Sum-rule bounds on the polarizability of H₂CGe

H₂CGe is planar (yz), with C–Ge in that order along the twofold axis z. It has C–H = 1.10 Å, C–Ge = 1.80 Å and ∠HCGe = 123°. Ĥ is the Coulomb Hamiltonian of 8 electrons (32 more are frozen) in 8 orbitals: 10a₁² 4b₂² 11a₁² 4b₁² of Hartree–Fock (RHF) in aug-cc-pVDZ, and the 4 virtual combinations spanning their coupled response to an electric field along z. Its rounded integrals define a finite-basis problem, not the continuum one. Energies are in Eh, with totals counted from E(RHF) = −2114.300 Eh. The Fock levels are 10a₁ −0.612 (51% on Ge), 4b₂ −0.562 (52% on C), 11a₁ −0.377 (72% on Ge), 4b₁ −0.302 (57% on C), v₁ 0.069, v₂ 0.158, v₃ 0.284 and v₄ 0.318. Percentages are uncertified weights of orbitals on sets of like atoms and, below, of vectors in excitations i → a of the RHF determinant (only the largest are listed).

ψ is the lowest of 492 ¹A₁ states (in C₂v). An excited state n, at ω above it, has strength s = |⟨n|Z|ψ⟩|², where Z sums the electrons' coordinates. Bound α_zz = 2Σs/ω in atomic units, from the sums m_k = Σsωᵏ, which are expectation values in ψ, and a sharp floor under ω. Bounds are rounded outwards. Widths are taken from the printed bounds; other table entries, intermediate steps and diagnostics use unrounded values.

Z takes ψ into 491 excited ¹A₁ states, as 40% 4b₁ → v₁, 39% 11a₁ → v₂ and 12% 4b₂ → v₃. The lowest (87% 4b₁ → v₁) has ω ≥ Δ = 0.211. Both ψ and Δ come from an untimed diagonalization, and are then verified. The sums are m₀ = 9.75904, m₁ = 3.19477, m₂ = 1.18145 and m₃ = 0.510374. Putting every ω at Δ gives Unsöld's α_zz ≤ 2m₀/Δ = 19.518/0.211 ≈ 92.6. The mean is a₁ = m₁/m₀ = 0.32736, so by convexity α_zz ≥ 19.518/0.32736 ≈ 59.6. With the variance b₁² = m₂/m₀ − a₁² ≈ 0.01389, the worst case is a 2×2 matrix with elements a₁, b₁ and a* that has one level at Δ. That needs a* = 0.211 + 0.01389/(0.32736 − 0.211) ≈ 0.3304, so α_zz ≤ 19.518/(0.32736 − 0.01389/0.3304) ≈ 68.5. From m₃ the true element is a₂ ≈ 0.5842, and 19.518/(0.32736 − 0.01389/0.5842) ≈ 64.2 is a lower bound again. In general the sums through m_2k fix k Lanczos steps, and α_zz = 2m₀/(a₁ − b₁²/(a₂ − b₂²/…)). As the derivatives of 1/ω alternate in sign, this is too low when cut off after a_k (Gauss), and too high when closed by the a* that puts a pole at Δ (Radau):
k | a_k | b_k | a* | α_zz ≥ | ≤ | width/middle
1 | 0.3274 | 0.1179 | 0.3304 | 59.6 | 68.5 | 14%
2 | 0.5842 | 0.3056 | 0.5789 | 64.2 | 66.3 | 3.2%
3 | 1.274 | 0.6690 | 0.8547 | 65.02 | 65.69 | 1.0%
4 | 1.252 | 0.7146 | 1.496 | 65.37 | 65.62 | 0.38%
5 | 1.898 | 0.7493 | 1.607 | 65.537 | 65.598 | 0.093%
6 | 2.149 | 0.9032 | 1.715 | 65.578 | 65.595 | 0.026%

The 6 steps take 1 ms. At k = 2, Gauss puts the rounded strengths 8.475 at 0.281 and 1.284 at 0.630, and Radau 3.687 at 0.211, 5.860 at 0.380 and 0.212 at 0.900. The uncertified spectrum's main lines are 2.63 at 0.211 (87% 4b₁ → v₁), 5.87 at 0.324 (88% 11a₁ → v₂) and 0.389 at 0.598 (27% 4b₂ → v₃). Radau's pole at Δ gives 53% of its bound, and the real level 38% of α_zz. The upper side has 34% of the unrounded slack. The oscillator strengths sum to 2m₁ = 6.39, against 8 active electrons.

For comparison, coupled Hartree–Fock with all electrons and all of aug-cc-pVDZ gives α_zz = 68.4 (uncertified). At a frequency ν < 0.211, 2/ω becomes 1/(ω − ν) + 1/(ω + ν). At k = 6, the ν² coefficient of α_zz lies in [915.8, 920.5], and α_zz(ν) in:
ν | k = 1 | k = 2 | k = 6
0.063 | [61.9, 73.5] | [67.5, 70.6] | [69.479, 69.521]
0.13 | [70.7, 99.1] | [80.8, 91.8] | [87.70, 88.10]
0.19 | [89.9, 274.0] | [115, 227] | [175, 193]